Ranking eight arrangements of Li₂He₂⁸⁺ at R = 1 bohr

Two electrons (three for doublets and quartets) move in the continuum around fixed charges Z = 3, 3, 2 and 2. In atomic units Ĥ is the sum of h = −∇²/2 − ΣZ/r for each electron and the Coulomb energies among the electrons and among the centres. With R = 1, the shapes are:
(a) He(1), Li(1), Li(2) and He(2) lie on a line in that order, with spacing R (D∞h)
(b) Li(1), He(1), He(2) and Li(2) lie on a line in that order, with spacing R (D∞h)
(c) Li(1), He(1), Li(2) and He(2) lie on a line in that order, with spacing R (C∞v)
(d) Li(1), Li(2), He(1) and He(2) lie on a line in that order, with spacing R (C∞v)
(e) He(1), Li(1), Li(2) and He(2) lie on a line in that order, with spacings R, 2R/3 and R (D∞h)
(f) Li(1), He(1), He(2) and Li(2) lie on a line in that order, with spacings R, 2R/3 and R (D∞h)
(g) Li(1), He(1), Li(2) and He(2) lie on a line in that order, with spacings R, 2R/3 and R (C∞v)
(h) Li(1), Li(2), He(1) and He(2) lie on a line in that order, with spacings R, 2R/3 and R (C∞v)
How are their lowest singlets, triplets, doublets and quartets ordered?

Bounds are rounded outwards (lower ones down, upper ones up). Widths come from the printed bounds.

Each shape's own Coulomb energy, and certified bounds on its lowest one-electron levels, are:

shape | centres' energy | lower bounds on the levels of h
(a) | 2·6/1 + 9/1 + 2·6/2 + 4/3 ≈ 28.333 | 1σg −11.086, 1σu −9.520, 2σg −6.794
(b) | 4/1 + 2·6/1 + 2·6/2 + 9/3 = 25 | 1σg −9.159, 1σu −8.797, 2σg −7.655
(c) | 3·6/1 + 4/2 + 9/2 + 6/3 = 26.5 | 1σ −10.168, 2σ −9.032, 3σ −7.313
(d) | 4/1 + 6/1 + 9/1 + 2·6/2 + 6/3 = 27 | 1σ −10.725, 2σ −8.779, 3σ −7.587
(e) | 9/0.6667 + 2·6/1 + 2·6/1.6667 + 4/2.6667 ≈ 34.20 | 1σg −13.039, 1σu −9.568, 2σg −7.191
(f) | 4/0.6667 + 2·6/1 + 2·6/1.6667 + 9/2.6667 ≈ 28.575 | 1σg −10.111, 1σu −9.107, 2σg −8.228
(g) | 6/0.6667 + 2·6/1 + 4/1.6667 + 9/1.6667 + 6/2.6667 ≈ 31.05 | 1σ −11.580, 2σ −9.359, 3σ −7.573
(h) | 6/0.6667 + 4/1 + 9/1 + 2·6/1.6667 + 6/2.6667 ≈ 31.45 | 1σ −11.839, 2σ −9.356, 3σ −7.697

The electrons' repulsion is positive, so filling those levels gives a lower bound, called bare. Bazley's bound restores part of the repulsion, by the Cauchy–Schwarz inequality 1/r₁₂ ≥ (Q r₁₂ Q)⁻¹ on a set Q of orbital pairs. Correlated Gaussians give the upper bound. If that lies below Bazley's bound ρ on the next level of the same symmetry (or a later one, if several are treated together), their residual, weighted by the inverse kinetic energy, gives a third lower bound (Temple and Lehmann). The lowest singlet has no node and so is totally symmetric, while for other spins the lower bounds are taken over every symmetry and Gaussians are tried in the likeliest. The leading configurations' weights are uncertified. Energies below include the centres' own, unrounded. Each enclosure's width is divided by the difference between the table's highest and lowest upper bounds, and braces group overlapping enclosures.

singlet | lowest found | bare | Bazley | best enclosure | width
(a) | ¹Σg⁺ (1σg)² 96% | 6.161 | 7.514 | [7.5887473, 7.5887701] | 0.00079%
(b) | ¹Σg⁺ (1σg)² 78% | 6.682 | 7.418 | [7.435596, 7.435790] | 0.0067%
(c) | ¹Σ⁺ (1σ)² 76% | 6.164 | 7.475 | [7.53743, 7.53930] | 0.065%
(d) | ¹Σ⁺ (1σ)² 96% | 5.550 | 7.010 | [7.105604, 7.105961] | 0.012%
(e) | ¹Σg⁺ (1σg)² 98% | 8.122 | 9.861 | [9.99033258, 9.99034014] | 0.00026%
(f) | ¹Σg⁺ (1σg)² 92% | 8.353 | 9.464 | [9.518389, 9.518508] | 0.0041%
(g) | ¹Σ⁺ (1σ)² 95% | 7.890 | 9.492 | [9.614764, 9.615258] | 0.017%
(h) | ¹Σ⁺ (1σ)² 96% | 7.772 | 9.390 | [9.498284, 9.498586] | 0.010%

So (d) < (b) < (c) < (a) < (h) < (f) < (g) < (e), with (d) the lowest of these by at least 0.329635. Of 28 comparisons with the upper bounds, the bare bounds settle 16, Bazley's 24 and the best 28. Without the centres' energy the order is (e) < (h) < (g) < (a) < (d) < (f) < (c) < (b).

triplet | lowest found | bare | Bazley | best enclosure | width
(a) | ³Σu⁺ 1σg 1σu over 99% | 7.727 | 8.602 | [8.6216215, 8.6216447] | 0.00045%
(b) | ³Σu⁺ 1σg 1σu 98% | 7.044 | 7.523 | [7.5298577, 7.5299214] | 0.0012%
(c) | ³Σ⁺ 1σ 2σ 99% | 7.300 | 7.921 | [7.933219, 7.933586] | 0.0071%
(d) | ³Σ⁺ 1σ 2σ 98% | 7.496 | 8.351 | [8.374329, 8.375101] | 0.015%
(e) | ³Σu⁺ 1σg 1σu 99% | 11.593 | 12.672 | [12.7058157, 12.7058487] | 0.00064%
(f) | ³Σu⁺ 1σg 1σu 98% | 9.357 | 10.004 | [10.0148878, 10.0149533] | 0.0013%
(g) | ³Σ⁺ 1σ 2σ 99% | 10.111 | 10.877 | [10.905852, 10.906241] | 0.0075%
(h) | ³Σ⁺ 1σ 2σ over 99% | 10.255 | 11.145 | [11.159458, 11.159896] | 0.0085%

So (b) < (c) < (d) < (a) < (f) < (g) < (h) < (e), with (b) the lowest of these by at least 0.4032976. Of 28 comparisons with the upper bounds, the bare bounds settle 22, Bazley's 28 and the best 28. Without the centres' energy the order is (e) < (h) < (g) < (a) < (d) < (c) < (f) < (b).

doublet | lowest found | bare | Bazley | best enclosure | width
(b) | ²Σu⁺ | −2.115 | 0.106 | [0.106, 0.218] | 5.9%
(f) | ²Σu⁺ | −0.754 | 1.867 | [1.867, 1.976] | 5.8%
(g) | ²Σ⁺ | −1.469 | 1.783 | [1.9107, 1.9530] | 2.2%
(h) | ²Σ⁺ | −1.584 | 1.953 | [2.0385, 2.1069] | 3.6%

No doublet was sought for (a), (c), (d) or (e). For the others (b) < {(f), (g)} < (h), with (b) the lowest of these by at least 1.649. Of 6 comparisons with the upper bounds, the bare bounds settle 0, Bazley's 3 and the best 5. Without the centres' energy the order is (h) < (g) < (f) < (b).

quartet | lowest found | bare | Bazley | best enclosure | width
(b) | ⁴Σu⁺ | −0.611 | 1.183 | [1.2108, 1.2244] | 0.36%
(f) | ⁴Σu⁺ | 1.129 | 3.111 | [3.14438, 3.15342] | 0.24%
(g) | ⁴Σ⁺ | 2.538 | 4.865 | [4.8902, 4.9293] | 1.0%
(h) | ⁴Σ⁺ | 2.558 | 4.939 | [4.9537, 4.9782] | 0.65%

No quartet was sought for (a), (c), (d) or (e). For the others (b) < (f) < (g) < (h), with (b) the lowest of these by at least 1.91998. Of 6 comparisons with the upper bounds, the bare bounds settle 2, Bazley's 6 and the best 6. Without the centres' energy the order is (h) < (g) < (f) < (b).